Weighted clusters for the transverse-field Ising ferromagnet on the bilayer Shastry–Sutherland lattice, J = (−0.5, −0.3, −1), h = 2

Spins 1/2 with Pauli matrices X, Y, Z sit on the infinite bilayer Shastry–Sutherland lattice. Its 2D cell has eight sites (A1 to A8), and A2(0,1) is A2 shifted by (0,1) cells. Each cell's 24 bonds form three symmetry classes:
class 1, J₁ = −0.5: A1–A2, A1–A2(0,1), A1–A3, A1–A3(−1,0), A2–A4, A2–A4(−1,0), A3–A4, A3–A4(0,1), A5–A6, A5–A6(1,0), A5–A8, A5–A8(0,−1), A6–A7, A6–A7(0,−1), A7–A8, A7–A8(−1,0) (in a layer, making separate nets)
class 2, J₂ = −0.3: A1–A4(−1,1), A2–A3, A5–A7(1,−1), A6–A8 (in a layer, making dimers)
class 3, J₃ = −1: A1–A7, A2–A6, A3–A8, A4–A5 (rungs, making dimers)
H = Σ J ZᵢZⱼ − h Σ Xᵢ counts each bond once, with h = 2. Bound the ground-state energy per site, e.

Bounds are rounded outwards (lower ones down, upper ones up). Unless stated otherwise, gaps and percentages come from the printed numbers.

Let z₁, z₂, z₃ be the means of ⟨ZZ⟩ over each class and x that of ⟨X⟩ over the sites. Then e = −z₁ − 0.15 z₂ − 0.5 z₃ − 2x. A site's X term anticommutes with its half of its bonds, of norm 1.65. Their squares add, so e ≥ −√(2² + 1.65²) ≥ −2.5928.

Any state bounds e from above. These repeat a unit along the given cell vectors, perhaps with commuting or disjoint gates on top, so that interval arithmetic can evaluate them on the infinite lattice.
optimized unit | repeated by | e ≤
eight unentangled spins | (1,0) (0,1) | −2.2560
eight spins with 24 commuting gates exp(−iθSᶻSᶻ), one a bond, in local axes | (1,0) (0,1) | −2.2700
one 16-site cluster | (1,0) (0,2) | −2.2676
one 16-site cluster joined by four 4-site gates | (1,1) (1,−1) | −2.2709

For Anderson's cluster bound, spread one cell's total couplings, −8 for z₁, −1.2 for z₂, −4 for z₃ and −16 for x, over the matching terms in a cluster, to make an operator W. Averaged over its symmetry copies, ⟨W⟩ = 8e in the ground state, so e ≥ λ/8 for its lowest eigenvalue λ. The weights can be tuned, and other terms added with weights that cancel over equivalent places, since neither changes that average. These are five of 38 clusters tried with tuned weights, each the best trade-off of bound and simplicity in its size range, except III, picked as a weaker contrast:
I, A1 with five of its six neighbours: A1, A7, A2, A3, A2(0,1), A3(−1,0)
II, A1 with its six neighbours and one further site: A1, A4(−1,1), A7, A5(−1,1), A2(0,1), A3(−1,0), A2, A3
III, a square with four of its twelve neighbours: A1, A7, A5(−1,1), A4(−1,1), A2(0,1), A3(−1,0), A6(0,1), A8(−1,0)
IV, a class-2 bond with its eight neighbours: A1, A4(−1,1), A2(0,1), A3(−1,0), A7, A5(−1,1), A2, A3, A2(−1,1), A3(−1,1)
V, A1 with its six neighbours and six further sites: A1, A4(−1,1), A7, A5(−1,1), A2, A3, A4, A2(0,1), A3(−1,0), A6(0,1), A8(−1,0), A6, A8

The table has certified lower bounds on e, with the number of free weights in brackets. The gap is from a row's best bound to the best trial state's energy, relative to that energy's magnitude, 2.2709.
cluster | sites | bonds by class | equal weights | tuned weights | added pair terms | added three-site terms | gap | seconds
I | 6 | 4+1+1 | −2.4544 | −2.3296 (4) | −2.3292 (9) | none free | 2.6% | 0.2
II | 8 | 6+3+2 | −2.3920 | −2.3040 (10) | −2.3006 (29) | −2.3004 (88) | 1.3% | 3
III | 8 | 8+2+4 | −2.3166 | −2.3130 (2) | −2.3128 (4) | none free | 1.8% | 0.4
IV | 10 | 8+4+2 | −2.4118 | −2.2939 (6) | −2.2899 (15) | −2.2897 (32) | 0.83% | 2
V | 13 | 14+4+6 | −2.3176 | −2.2822 (20) | not run | not run | 0.50% | 14
On V, tuned weights close 76% of the gap from −2.3176.

Number the sites of IV from 1 to 10. Each row's terms share its weight evenly.
for | terms | equal weight | mean in a ground state of that W | tuned weight
z₁ | 1–3, 1–4, 2–3, 2–4 | −4 | 0.616 | −4.2
z₁ | 1–7, 1–8, 2–9, 2–10 | −4 | 0.484 | −3.8
z₂ | 1–2 | −0.3 | 0.704 | −1.5
z₂ | 5–6 | −0.3 | 0.507 | −0.2
z₂ | 7–8, 9–10 | −0.6 | 0.317 | 0.5
z₃ | 1–5, 2–6 | −4 | 0.692 | −4
x | 1, 2 | −3.2 | 0.482 | −9.9
x | 3, 4 | −3.2 | 0.726 | −2.4
x | 5, 6 | −3.2 | 0.687 | −2.4
x | 7, 8, 9, 10 | −6.4 | 0.860 | −1.3
Equal weights let x be 0.482 on site 1 but 0.860 on the equivalent site 7. Tuning gives these two terms the weights −5.0 and −0.33, and both means become 0.695 in a mixture of the tuned W's lowest states. With these rounded weights, interval Cholesky factorization proves W ≥ −18.3517, so e ≥ −2.2940. The table's −2.2939 comes from a separate certificate, with the weights tuned to seven decimals.

That optimum still tells apart operators that the lattice makes equivalent. Added terms equalize the sets (a), (b) and (c) in turn, each the best of up to four tried, using four of the nine further free weights.
set | added terms | mean just before its turn | weight
(a) | Y₁Y₂ | −0.062 | −0.906
(a) | Y₅Y₆ | −0.049 | 0.27
(a) | Y₇Y₈, Y₉Y₁₀ | −0.009 | 0.636
(b) | Y₁Y₃, Y₁Y₄, Y₂Y₃, Y₂Y₄ | −0.074 | 1.363
(b) | Y₁Y₇, Y₁Y₈, Y₂Y₉, Y₂Y₁₀ | −0.082 | −1.363
(c) | Z₃Z₅, Z₃Z₆, Z₄Z₅, Z₄Z₆ | 0.524 | −0.578
(c) | Z₅Z₇, Z₅Z₈, Z₆Z₉, Z₆Z₁₀ | 0.545 | 0.578
The ten earlier weights are now −1.064, −6.936, −3.356, 0.406, 1.75, −4, −12.187, −0.911, −1.698, −1.204. With this rounding, W ≥ −18.3218, so e ≥ −2.2903, a gain of 0.0037. With unrounded weights, the three steps bring 63%, 15% and 22% of the gain. The table's −2.2899 comes from a separate certificate, with all 15 free weights tuned to seven decimals.

The best lower bound is the table's entry for V with tuned weights, whose certificate isn't printed. So −2.2822 ≤ e ≤ −2.2709, which is 0.0149 to 0.0262 below the unentangled state's −2.2560. Quantum Monte Carlo on 800 sites at temperature 1/10 gives an uncertified −2.2701 ± 0.0006, which is 0.0008 above the upper bound, but within twice its error of it.
uncertified mean | optimum of cluster V | best trial state | difference × coefficient in e
z₁ | 0.5625 | 0.5981 | −0.0356
z₂ | 0.5509 | 0.5923 | −0.0062
z₃ | 0.5781 | 0.6190 | −0.0205
x | 0.6740 | 0.6372 | 0.0736
The last column adds up to 0.0113, which is cluster V's gap.

Retuning cluster IV, without added terms, at other values of h gives these bounds, beside its uncertified means:
h | e ≥ | z₁ | z₂ | z₃ | x
0.5 | −1.6880 | 0.98 | 0.98 | 0.98 | 0.15
1 | −1.8031 | 0.90 | 0.90 | 0.91 | 0.31
1.5 | −2.0002 | 0.77 | 0.76 | 0.78 | 0.48
2.5 | −2.6865 | 0.32 | 0.28 | 0.37 | 0.86
3 | −3.1346 | 0.20 | 0.16 | 0.26 | 0.93
4 | −4.0872 | 0.11 | 0.08 | 0.17 | 0.97
Used as a trial state at another h, the original ground state has energy e + (−x)(h − 2), which can't be below that row's bound. Since e ≤ −2.2709, h = 2.5 gives x ≤ (−2.6865 + 2.2709)/(−0.5) ≤ 0.832 and h = 1.5 gives x ≥ (−2.0002 + 2.2709)/0.5 ≥ 0.541.